Ground-state bootstrap of three planar rotors with nematic coupling

The angles φⱼ have period 2π, and nⱼ = −i ∂/∂φⱼ has no cut-off. H = n₁² + n₂² + n₃² + V, with
  V = −6 cos 3φ₁ − 6 cos 3φ₂ − 6 cos 3φ₃ − 0.5 cos(2φ₁ − 2φ₃) − 0.5 cos(2φ₁ − 2φ₂) − 0.5 cos(2φ₂ − 2φ₃).
Bound the ground energy E₀ on both sides.

Bounds are rounded outwards (lower ones down, upper ones up). Gaps and growth factors come from the printed numbers.

The ground state is invariant under (φ₁, φ₂, φ₃) → (−φ₁, −φ₂, −φ₃), (φ₂, φ₃) → (φ₃, φ₂) and (φ₁, φ₂) → (φ₂, φ₁). For an angle θ, write i[H, θ] = 2κm with [θ, m] = i, and V′ = i[m, V]. The stationarity of m sin tθ is the recursion 2κt⟨m cos tθ m⟩ = ⟨V′ sin tθ⟩ − ½κt³⟨cos tθ⟩. For instance, at t = 1:
  θ = 3φ₁: κ = 9, m = (1/3)n₁, V′ = (18 sin 3φ₁ + sin(2φ₁ − 2φ₃) + sin(2φ₁ − 2φ₂))/3
    ⟨m cos θ m⟩ = (18 − 27⟨cos 3φ₁⟩ + ⟨cos(φ₁ + 2φ₂)⟩ + ⟨cos(φ₁ + 2φ₃)⟩ − 18⟨cos 6φ₁⟩ − ⟨cos(5φ₁ − 2φ₃)⟩ − ⟨cos(5φ₁ − 2φ₂)⟩)/108
  θ = 2φ₁ − 2φ₃: κ = 8, m = 0.25n₁ − 0.25n₃, V′ = 4.5 sin 3φ₁ − 4.5 sin 3φ₃ + 0.5 sin(2φ₁ − 2φ₃) + 0.25 sin(2φ₁ − 2φ₂) + 0.25 sin(2φ₂ − 2φ₃)
    ⟨m cos θ m⟩ = (2 + 18⟨cos(2φ₁ + φ₃)⟩ + 18⟨cos(φ₁ + 2φ₃)⟩ − 32⟨cos(2φ₁ − 2φ₃)⟩ + ⟨cos(2φ₁ − 2φ₂)⟩ + ⟨cos(2φ₂ − 2φ₃)⟩ − 18⟨cos(5φ₁ − 2φ₃)⟩ − 18⟨cos(2φ₁ − 5φ₃)⟩ − 2⟨cos(4φ₁ − 4φ₃)⟩ − ⟨cos(4φ₁ − 2φ₂ − 2φ₃)⟩ − ⟨cos(2φ₁ + 2φ₂ − 4φ₃)⟩)/128

For a real periodic F, H is the local energy ε = (H exp F)/exp F plus a positive form in the operators ∂ⱼ − ∂ⱼF. Take
  F = 0.43 cos 3φ₁ + 0.43 cos 3φ₂ + 0.43 cos 3φ₃ + 0.03 cos(2φ₁ − 2φ₃) + 0.03 cos(2φ₁ − 2φ₂) + 0.03 cos(2φ₂ − 2φ₃)
  ∂₁F = −1.29 sin 3φ₁ − 0.06 sin(2φ₁ − 2φ₃) − 0.06 sin(2φ₁ − 2φ₂)
  ∂₂F = −1.29 sin 3φ₂ + 0.06 sin(2φ₁ − 2φ₂) − 0.06 sin(2φ₂ − 2φ₃)
  ∂₃F = −1.29 sin 3φ₃ + 0.06 sin(2φ₁ − 2φ₃) + 0.06 sin(2φ₂ − 2φ₃)
  ε = −2.50695 − 2.13 cos 3φ₁ − 0.0774 cos(2φ₁ + φ₂) − 0.0774 cos(2φ₁ + φ₃) − 0.0774 cos(φ₁ + 2φ₂) − 0.0774 cos(φ₁ + 2φ₃) − 2.13 cos 3φ₂ − 0.0774 cos(2φ₂ + φ₃) − 0.0774 cos(φ₂ + 2φ₃) − 2.13 cos 3φ₃ − 0.2636 cos(2φ₁ − 2φ₃) − 0.2636 cos(2φ₁ − 2φ₂) − 0.2636 cos(2φ₂ − 2φ₃) + 0.83205 cos 6φ₁ + 0.83205 cos 6φ₂ + 0.83205 cos 6φ₃ + 0.0774 cos(5φ₁ − 2φ₃) + 0.0774 cos(5φ₁ − 2φ₂) + 0.0774 cos(2φ₁ − 5φ₃) + 0.0774 cos(2φ₁ − 5φ₂) + 0.0774 cos(5φ₂ − 2φ₃) + 0.0774 cos(2φ₂ − 5φ₃) + 0.0036 cos(4φ₁ − 4φ₃) + 0.0036 cos(4φ₁ − 2φ₂ − 2φ₃) + 0.0036 cos(4φ₁ − 4φ₂) + 0.0036 cos(2φ₁ + 2φ₂ − 4φ₃) + 0.0036 cos(2φ₁ − 4φ₂ + 2φ₃) + 0.0036 cos(4φ₂ − 4φ₃)
A sum of squares proves ε ≥ −8, so E₀ ≥ −8.

At level L, an operator O combines products of up to L of V's exponentials, and of up to L − 1 with one nⱼ. Every state has ⟨O†O⟩ ≥ 0, and the ground state is stationary and has ⟨O†[H, O]⟩ ≥ 0 too. The least and greatest ⟨H⟩ that they allow bound E₀, by exactly checked semidefinite duals. The gap is from the lower bound to the best trial energy, relative to the energy gained from V, −E₀ ≈ 5.43.

L | operators | lower, from ⟨O†O⟩ alone | lower | upper | gap | seconds
1 | 16 | −7.92 | −7.04 | none | 0.30 | 0.2
2 | 118 | −5.82 | −5.59 | −1.35 | 0.029 | 9

Trial states give E₀ ≤ −5.37 (a product state) and E₀ ≤ −5.43 (all |nⱼ| ≤ 13). With constraints left out at level 2:

restriction | lower | distance from the best trial energy grows by
no exponential multiplies an nⱼ | −5.97 | ×3.4
only multiples of one term's angle | −5.80 | ×2.3
⟨O†[H, O]⟩ ≥ 0 only at level 1, stationarity kept | −5.76 | ×2.1
no new operator uses 3φ₁, 3φ₂ or 3φ₃ | −6.50 | ×6.7
no new operator uses 2φ₁ − 2φ₃, 2φ₁ − 2φ₂ or 2φ₂ − 2φ₃ | −5.88 | ×2.8

The constraints bound other means too. The last two columns are uncertified.

mean of | certified at level 2, with ⟨H⟩ ≤ the trial energy | an optimum of ⟨O†O⟩ ≥ 0 at level 1 | product state
cos(2φ₁ − 2φ₂) | [0.22, 0.61] | 0.61 | 0.50
cos 3φ₁ | [0.501, 0.590] | 0.60 | 0.56
n₁² | [1.35, 2.02] | 1.25 | 1.79
n₁n₂ | [−0.09, 0.06] | −0.026 | 0 within 10⁻⁴

The harmonic approximation min V + ½Σω, with min V ≈ −19.5 and ω ≈ 10.39, 10.95, 10.95, gives −3.355, which is provably too high.